A strict-correlation bound on the ground state of three electrons hopping on 5 sites of a face-centred cubic lattice

A finite lattice model has three spin-polarized electrons, at most one per site. With coordinates in units of 1/√2, the sites are A (0,1,0), B (0,0,1), C (1,1,1), D (1,0,2), E (2,1,2). The Coulomb pair energy 120/r is rounded to w = 120, 69, 60 at squared distances r² = 1, 3, 4. A trap 36r² around C gives the rounded site energies v = A 36, B 36, C 0, D 36, E 36. With n_i counting the particles on site i, the Hamiltonian is Ĥ = T + Σ v_i n_i + W, where W is the total repulsion and T hops with amplitude −t = −30 along the bonds AB, AC, BC, BD, CD, CE, DE. E₀ is its lowest eigenvalue.

Bounds are rounded outwards (lower ones down, upper ones up). Gaps come from the printed numbers.

The pair energies are
    B   C   D   E
A 120 120  69  60
B     120 120  69
C         120 120
D             120

Upper bounds. Without hopping, a best configuration (list of occupied sites) is ABE, with repulsion 120 + 60 + 69 = 249 and site energy 108, so E₀ ≤ 357. A trial vector from diagonalizing 10 states gives E₀ ≤ 285.89, with ⟨n⟩ = A 0.90, B 0.49, C 0.22, D 0.49, E 0.90. Gaps are relative to the 71.11 that hopping gains.

Lower bounds. For any potential u, Ĥ = (T + Σ (v_i + u_i) n_i) + (W − Σ u_i n_i). The first part describes free fermions, and is at least the sum of its lowest filled levels, which are rounded down here. The second is classical, and is at least its minimum over the 10 configurations.
1. Take u = 0. The filled levels sum to −65.72 + 17.45 + 43.53 = −4.74. The classical minimum is 249, at ABE (tied with ADE). So E₀ ≥ 244.26 (gap 59%).
2. Take u = −v, which leaves bare hopping. The filled levels sum to −88.07 − 18.55 + 13.87 = −92.75. The classical minimum is 249 + 108 = 357, at ABE (tied with ADE). So E₀ ≥ 264.25 (gap 30%).
3. Take the mean field of the trial occupations, Σ_{j≠i} w_ij ⟨n_j⟩, rounded and shifted: u = (0, 82, 161, 82, 0). The filled levels sum to 1.87 + 28.47 + 97.52 = 127.86. The classical minimum is 360 − 325 = 35, at BCD. So E₀ ≥ 162.86 (gap 173%).
4. Maximize over u, which is Kohn–Sham theory with the strictly correlated functional, and round: u = (0, 30, 60, 30, 0). The filled levels sum to −32.80 + 23.57 + 66.00 = 56.77. The classical minimum is 249 − 30 = 219, at ABE (tied with ACD, ADE and BCE). So E₀ ≥ 275.77 (gap 14%).

Before u is rounded, mixtures of the free ground states and of the classical minima share one density, A 0.85, B 0.50, C 0.29, D 0.50, E 0.85 (uncertified; rounding makes them total 2.99). The determinant of the filled levels is itself a trial state, with energy at most 288.4. The gap of 10.12 has two sources: the trial vector lies 2.12 above step 4's sum of levels and 8.00 above its classical minimum. Eight of the vector's likeliest configurations are
configuration | repulsion W | Σu | W − Σu above its minimum | probability
ABE | 120 + 60 + 69 = 249 | 30 | 0 | 0.356
ADE | 69 + 60 + 120 = 249 | 30 | 0 | 0.356
ACE | 120 + 60 + 120 = 300 | 60 | 21 | 0.107
ABC | 120 + 120 + 120 = 360 | 90 | 51 | 0.034
CDE | 120 + 120 + 120 = 360 | 90 | 51 | 0.034
ABD | 120 + 69 + 120 = 309 | 60 | 30 | 0.032
BDE | 120 + 69 + 120 = 309 | 60 | 30 | 0.032
ACD | 120 + 69 + 120 = 309 | 90 | 0 | 0.016

Changing the hopping, with u optimized anew and each gap relative to that hopping's gain:
t | E₀ ≥, with u = 0 | E₀ ≥, best u | E₀ ≤ | gap
2 | 316.5 | 353.944 | 354.338 | 15%
8 | 302.6 | 339.23 | 342.48 | 22%
20 | 272.2 | 305.07 | 313.02 | 18%
30 | 244.2 | 275.77 | 285.89 | 14%
80 | 93.3 | 126.76 | 138.52 | 5.4%
200 | −276.5 | −241.24 | −229.12 | 2.1%